Pairing of 17 active spin-½ fermions in an evenly spaced ladder of 6-fold levels: quasi-spin bounds

The model keeps four levels at ε = 0, 1, 2, 3 (in model units), with room for 3, 3, 3, 3 time-reversed pairs. Of the 17 spin-½ fermions, one in level 1 stays unpaired (seniority 1), and its fixed energy 0 is left out. With p_j pairs in level j, and S₊ = Σ S_j₊ creating a pair in any state,
H = 2 p₂ + 4 p₃ + 6 p₄ − G S₊S₋, G = 0.25.
Bound the lowest energy E in this sector.

Bounds are rounded outwards (lower ones down, upper ones up), and the terms that go into them to the safe side. Gaps come from the printed numbers, unless stated otherwise.

Blocking leaves Ω = 2, 3, 3, 3 places for 8 pairs. The levels are quasi-spins 1, 3/2, 3/2, 3/2, with S_j₊S_j₋ = p_j(Ω_j − p_j + 1). The Fermi sea p = (2, 3, 3, 0) gives E ≤ 18 − 0.25·(2·1 + 3·1 + 3·1) = 16. The total quasi-spin is ≤ 11/2, so its Casimir gives S₊S₋ ≤ 8·4 = 32 and E ≥ 18 − 0.25·32 = 10. The state φ that attains 32 fills each level to 8/11, and has energy (8/11)·36 − 8 ≤ 18.182.

Schur complement. The state φ draws 8 of 11 places without replacement, so its energy variance is (8·3/10)·[168/11 − (36/11)²] ≤ 10.9488. Orthogonal to φ the quasi-spin is ≤ 9/2, so S₊S₋ ≤ 7·3 and H ≥ 18 − 0.25·21 = 12.75. With φ's energy rounded down, the lower root of (18.1818 − E)(12.75 − E) = 10.9488 gives E ≥ 11.185.

Cauchy–Schwarz. Here the hole ordering S₊S₋ = S₋S₊ + 5 does better. With weights w = 0.079, 0.172, 0.318, 0.431 of sum 1, S₋S₊ ≤ Σ S_j₋S_j₊/w_j, so H ≥ Σ f_j(p_j) − 1.25 with convex f_j:
f₁ = −(0.25/0.079)(p + 1)(2 − p), increments 0, 6.329
f₂ = 2 p − (0.25/0.172)(p + 1)(3 − p), increments 0.547, 3.453, 6.360
f₃ = 4 p − (0.25/0.318)(p + 1)(3 − p), increments 3.214, 4.786, 6.358
f₄ = 6 p − (0.25/0.431)(p + 1)(3 − p), increments 5.420, 6.580, 7.740
The 8 smallest increments end at 6.358 (next: 6.360) and give p = (2, 2, 3, 1), so E ≥ 0 − 0.3605 + 12 + 3.6798 − 1.25 ≥ 14.069.

Two-level pieces. Write H as a sum of three pieces, each with one step of the spectrum and a share of G, so that E is at least the sum of their minima. With q pairs above level k, a piece is tridiagonal in q, for two quasi-spins that Perron–Frobenius makes maximal.
k | piece | quasi-spins | q | lowest ≥
1 | 2 q − 0.0025 S₊S₋ | 1, 9/2 | 6 to 8 | 11.9348
2 | 2 q − 0.085 S₊S₋ | 5/2, 3 | 3 to 6 | 4.3189
3 | 2 q − 0.1625 S₊S₋ | 4, 3/2 | 0 to 3 | −2.1568
Piece 1 has diagonal (11.935, 13.9425, 15.96) and off-diagonal −0.0025·(√42, √32). Shifted by −11.9348, its pivots are 0.000200, 0.695, 4.0 > 0.
Piece 2 has diagonal (4.555, 6.3, 8.385, 10.81) and off-diagonal −0.085·(√60, √80, √54). Shifted by −4.3189, its pivots are 0.236, 0.145, 0.0803, 1.6 > 0.
Piece 3 has diagonal (−1.3, −0.7625, 0.425, 2.2625) and off-diagonal −0.1625·(√24, √56, √54). Shifted by 2.1568, its pivots are 0.857, 0.655, 0.323, 0.0031 > 0.
Summing all three, E ≥ 14.096.

Barta. No off-diagonal element of H is positive, so E is at least the least local energy Hψ/ψ of any ψ > 0. With the amplitude Π x_j^p_j on each placement of the 8 pairs, Hψ/ψ = Σ 2ε_j p_j − G[8 + (Σ p_j/x_j)(Σ (Ω_j − p_j) x_j)]. For x = 1, 0.724, 0.452, 0.18, the five lowest of the 19 fillings p and the highest are
(0, 2, 3, 3): 34 − 0.25·(8 + 26.0663·2.724) ≥ 14.248
(2, 0, 3, 3): 30 − 0.25·(8 + 25.30384·2.172) ≥ 14.260
(2, 3, 0, 3): 24 − 0.25·(8 + 22.8104·1.356) ≥ 14.267
(2, 3, 3, 0): 18 − 0.25·(8 + 12.7809·0.54) ≥ 14.274
(1, 1, 3, 3): 32 − 0.25·(8 + 25.6851·2.448) ≥ 14.280
(1, 3, 3, 1): 24 − 0.25·(8 + 17.3364·1.36) ≥ 16.105
So E ≥ 14.248.

The projected BCS state (S₁₊ + 0.68 S₂₊ + 0.37 S₃₊ + 0.13 S₄₊)⁸|blocked⟩/8! has a squared norm of about 0.000729, the t⁸ coefficient of (1 + t)² (1 + 0.4624 t)³ (1 + 0.1369 t)³ (1 + 0.0169 t)³. It has ⟨p⟩ ≈ 1.95, 2.83, 2.45, 0.772 and, from unrounded values, Σ 2ε_j⟨p_j⟩ ≤ 20.1042 and ⟨S₊S₋⟩ ≥ 21.28983, so E ≤ 20.1042 − 0.25·21.28983 ≤ 14.7818. Barta's least and greatest local energies Hψ/ψ for a converged ψ > 0 (19 components, 10 ms) give 14.7635 ≤ E ≤ 14.7636, with ⟨p⟩ ≈ 1.95, 2.83, 2.48, 0.739. That upper bound is a gain of 1.2364 on the sea, of which this projected state misses 1.5%.

The column G = 0.25 gives the gap from each lower bound above to 14.7636, as a share of that gain. The other two use their own gains, and retuned, unrounded bounds.
method | G = 0.0625 | G = 0.25 | G = 1 | time
Casimir | 3933% | 385% | 43% | <1 ms
Schur | 5450% | 289% | 7.2% | <1 ms
Cauchy–Schwarz | 0.53% | 56% | 36% | 50 ms
two-level pieces | 76% | 54% | 2.9% | 40 ms
Barta | 165% | 42% | 1.3% | 30 ms